How much frustration a ferromagnet on a six-coordinated trigonal net survives, J = (−1, J₂, −1)

Spins 1/2 sit on an infinite six-coordinated trigonal net. Its 3D cell has six sites (A1 to A6), and A2(0,1,0) is A2 shifted by (0,1,0) cells. Each cell's 18 bonds form three symmetry classes:
class 1, J₁ = −1: A1–A2, A1–A2(0,1,0), A3–A5, A3–A5(1,0,0), A4–A6, A4–A6(0,0,1) (making chains)
class 2, J₂ > 0: A1–A2(0,0,−1), A1–A2(−1,1,0), A3–A5(0,0,−1), A3–A5(1,−1,0), A4–A6(0,−1,0), A4–A6(1,0,1) (making chains)
class 3, J₃ = −1: A1–A4, A1–A5(1,1,−1), A2–A3, A2–A6(1,0,0), A3–A6(0,−1,1), A4–A5 (making chains)
H = Σ J Sᵢ·Sⱼ counts each bond once, with ħ = 1. Bound J₂*, the largest J₂ at which the fully polarized state is a ground state.

Bounds are rounded outwards (lower ones down, upper ones up). Gaps and percentages come from the printed bounds.

Let p₁, p₂, p₃ average the singlet projector Π = 1/4 − S·S by class. A cell's energy exceeds the polarized state's by 6p₁ − 6J₂p₂ + 6p₃. Three spins obey aΠ₁₂ + bΠ₂₃ ≥ Π₁₃/(1/a + 1/b) for a, b > 0, like conductances in series. The path A1–A5(1,1,−1)–A3(0,1,−1)–A2(0,1,−1)–A1(0,0,−1)–A2(0,0,−1) spans a class-2 bond. Sharing each ferromagnetic coupling among that path's symmetry copies gives 1/3 to each of its three class-1 bonds and 1/2 to each of its two class-3 bonds. So J₂* ≥ 1/(3 × 3 + 2 × 2) = 1/13.

To test magnons of long wavelength, tilt the spins by small angles proportional to u = 0, 0, 2, −2, −2, −7 on A1, A2, A3, A4, A5, A6, growing by 9, 0 and 9 per cell along the axes. A bond's Π is then proportional to (Δu)², and by class Σ(Δu)² is 2 × 4² + 2 × 5² = 82, 2 × 5² + 2 × 9² + 2 × 13² = 550 and 4 × 2² = 16. So J₂* ≤ (82 + 16)/550 = 49/275 < 0.179.

This optimized state lies below the polarized one for J₂ over its entry, by interval arithmetic.
state | J₂* ≤
one magnon, with Bloch phases (0°, 1°, 1°) per cell | 0.178
A search for compact bound states of two, three or four magnons found none that beats one magnon.

Spread the coefficients of 6p₁ − 6J₂p₂ + 6p₃ over a cluster to make an operator W, perhaps with added terms whose weights cancel over equivalent places. If W ≥ 0, then summing its symmetry copies shows that no state lies below the polarized one, so J₂* ≥ J₂. Here are five of 38 clusters tried with tuned weights, each the best trade-off of bound and simplicity in its size range, except IV, picked as a weaker contrast:
I, a hexagon with two of its 24 neighbours: A1, A2, A1(0,−1,0), A2(−1,0,0), A1(−1,0,0), A2(−1,1,0), A4, A6
II, a hexagon with four of its 24 neighbours: A1, A2, A1(0,0,1), A2(0,0,1), A6(1,0,1), A4, A4(1,0,0), A6(0,0,1), A4(0,0,1), A6(1,0,0)
III, a hexagon with six of its 24 neighbours: A1, A2, A1(0,0,1), A2(0,0,1), A6(1,0,1), A4, A4(1,0,0), A6(0,0,1), A4(0,0,1), A6(1,0,0), A5, A3(1,1,0)
IV, a pentagon with six of its 20 neighbours and two further sites: A1, A4, A6(0,−1,0), A3(0,0,−1), A2(0,0,−1), A5(0,0,−1), A5(1,0,−1), A2, A6, A1(0,0,−1), A4(0,−1,0), A1(0,−1,0), A4(0,0,−1)
V, a hexagon with eight of its 24 neighbours: A1, A2, A1(0,0,1), A2(0,0,1), A6(1,0,1), A4, A4(1,0,0), A6(0,0,1), A4(0,0,1), A6(1,0,0), A3, A5(1,1,0), A5, A3(1,1,0)
The table has the best J₂ at which a search by Newton's method certified each, to 0.001, with the number of free weights in brackets.
cluster | sites | equal weights | tuned weights | added pair terms | added four-site terms | gap relative to 0.178 | seconds
I | 8 | 0.071 | 0.076 (2) | 0.076 (3) | none free | 57% | 1
II | 10 | 0.120 | 0.120 (4) | 0.121 (8) | 0.122 (11) | 31% | 2
III | 12 | 0.109 | 0.123 (5) | 0.137 (16) | not run | 23% | 9
IV | 13 | 0.080 | 0.096 (6) | 0.147 (22) | not run | 17% | 12
V | 14 | 0.083 | 0.126 (7) | 0.144 (29) | not run | 19% | 25

At J₂ = 0.12, number the sites of III from 1 to 12 and share out these weights evenly:
Π, class 1, total 6: 1.9 over 1–2, 3–4; 2.1 over 5–7, 6–8; 2 over 7–10, 8–9
Π, class 2, total −0.72: −0.4 over 2–3; −0.32 over 5–6
Π, class 3, total 6: 2.6 over 1–6, 4–5; 3.2 over 2–10, 3–9; 0.2 over 5–12, 6–11
Interval Cholesky factorization proves W ≥ 0.0090 outside the polarized multiplet, where it vanishes, so J₂* ≥ 0.12. The table's 0.123 comes from a separate certificate at that J₂, with the weights tuned to seven decimals.

The best lower bound is the table's entry for IV with added pair terms, whose certificate isn't printed. So 0.147 ≤ J₂* ≤ 0.178. Cluster IV closes 69% of the distance from 1/13 to 0.178. No state tried beats the single magnon's 0.178, but the bounds leave room for one.